Two-sided bounds on the π ionization energies of 2-aminothiophene

2-Aminothiophene, C₄H₅NS, is the planar ring S–C(NH₂)–CH–CH–CH, numbered 1 to 5 in that order, with N6 on C2. The ring atoms lie on a circle in the yz plane, with z pointing from its centre to S1 and numbers increasing from +z towards +y, and outside bonds are radial (120° angles within substituents). It has S1–C2 = 1.73, C2–C3 = 1.40, C3–C4 = 1.42, C4–C5 = 1.38, C5–S1 = 1.73, C2–N6 = 1.37, N–H = 1.01 and C–H = 1.09 Å. Ĥ is the Coulomb Hamiltonian of 8 π electrons (44 more are frozen) in 6 orbitals: π₁² π₂² π₃² π₄² of Hartree–Fock (RHF) in cc-pVDZ, and the 2 virtual π combinations closest to the STO-3G space. Its rounded integrals define a finite-basis problem, not the continuum one. Energies are in eV, with totals counted from E(RHF) = −606.334 Eh. The Fock levels are π₁ −14.83 (30% each on C2 and N6), π₂ −12.30 (44% on N6), π₃ −9.11 (52% on S1), π₄ −7.39 (33% on C5), π₅ 6.67 (35% on C2) and π₆ 10.15 (36% on C4). Percentages are uncertified weights of orbitals on atoms and, below, of vectors in excitations i → a of the RHF determinant (only the largest are listed).

ψ is the lowest of 105 ¹A′ states (in Cs). Bound the vertical ionization energies I₁ ≤ I₂ ≤ …, counted within each symmetry, to ²A″ states of C₄H₅NS⁺ in the same orbitals, with trial spaces of up to n + 1 holes and n particles (1h, 2h1p, …) and sharp floors under higher levels. Bounds are rounded outwards. Widths are taken from the printed bounds; other table entries, intermediate steps and diagnostics use unrounded values.

As exceptions, the intervals for I + ε and comparisons between bounds come from the printed numbers. In the tables, the Ritz value θ₁ is an upper bound, and so is rounded up.

A converged Temple bound fixes ψ's energy at −1.1711. Counted from there, Ritz values θ_j are upper bounds on I_j. Let W be the Gram matrix of their residuals, with W₁₁ = σ₁². Let β_m be level m + 1, rounded down after an untimed diagonalization and proved by a Cholesky factorization, so that I_(m+1) ≥ β_m. If θ_m < β_m, the eigenvalues of the m×m matrix θ_j δ_jk − W_jk/√((β_m − θ_j)(β_m − θ_k)) are lower bounds on I₁ to I_m (Lehmann; Temple for m = 1).

²A″ has 210 states, beginning with 91% π₄ hole, 90% π₃ hole, 73% π₂ hole and 59% π₁ hole, and β₁ = 8.73, β₂ = 11.09 and β₃ = 13.23. The bare π₄ hole has θ = 7.393 + 1.171, and 38% of its variance is from 2h1p terms; its largest part is 13% π₂ π₄ → π₅. At 3h2p, θ₁ = 7.284, θ₂ = 8.786, W₁₁ = 1.477, W₂₂ = 1.826 and |W₁₂| = 0.1894. Temple gives I₁ ≥ 7.284 − 1.477/(8.73 − 7.284) ≈ 6.26. For m = 2 the diagonal is 7.284 − 1.477/3.806 = 6.90 and 8.786 − 1.826/2.304 = 7.99, and the coupling 0.1894/√(3.806×2.304) = 0.0640, so I₁ ≥ 6.89 and I₂ ≥ 7.99.
space | size | ms | θ₁ | σ₁ | I₁ ≥ (m = 1) | I₁ ≥ (m = 2) | I₁ ≥ (m = 3) | I₂ without β₁ | I₃ without β₂
1h | 4 | 0.4 | 8.57 | 4.89 | −136 | −23.97 | – | [−0.88, 10.29] | ≤ 13.47
2h1p | 36 | 0.3 | 7.94 | 4.07 | −12.91 | −4.05 | −5.76 | [4.20, 9.65] | [5.04, 12.10]
3h2p | 120 | 0.7 | 7.29 | 1.22 | 6.26 | 6.89 | 7.03 | [8.35, 8.79] | [9.77, 11.19]
4h3p | 190 | 1 | 7.250 | 0.582 | 7.020 | 7.160 | 7.191 | [8.59, 8.75] | [10.75, 11.12]
At 3h2p, m = 3 is 4.0 times as tight as Temple.

The best bounds, including those from β, compare with Koopmans' theorem (ε is the Fock level, as rounded) as follows, for the distinct tabulated levels enclosed to within 2 eV:
state | largest part | I | width/I | Koopmans' −ε | I + ε
1 ²A″ | 91% π₄ hole | [7.191, 7.250] | 0.82% | 7.39 | [−0.199, −0.140]
2 ²A″ | 90% π₃ hole | [8.73, 8.75] | 0.23% | 9.11 | [−0.38, −0.36]
3 ²A″ | 73% π₂ hole | [11.09, 11.12] | 0.27% | 12.30 | [−1.21, −1.18]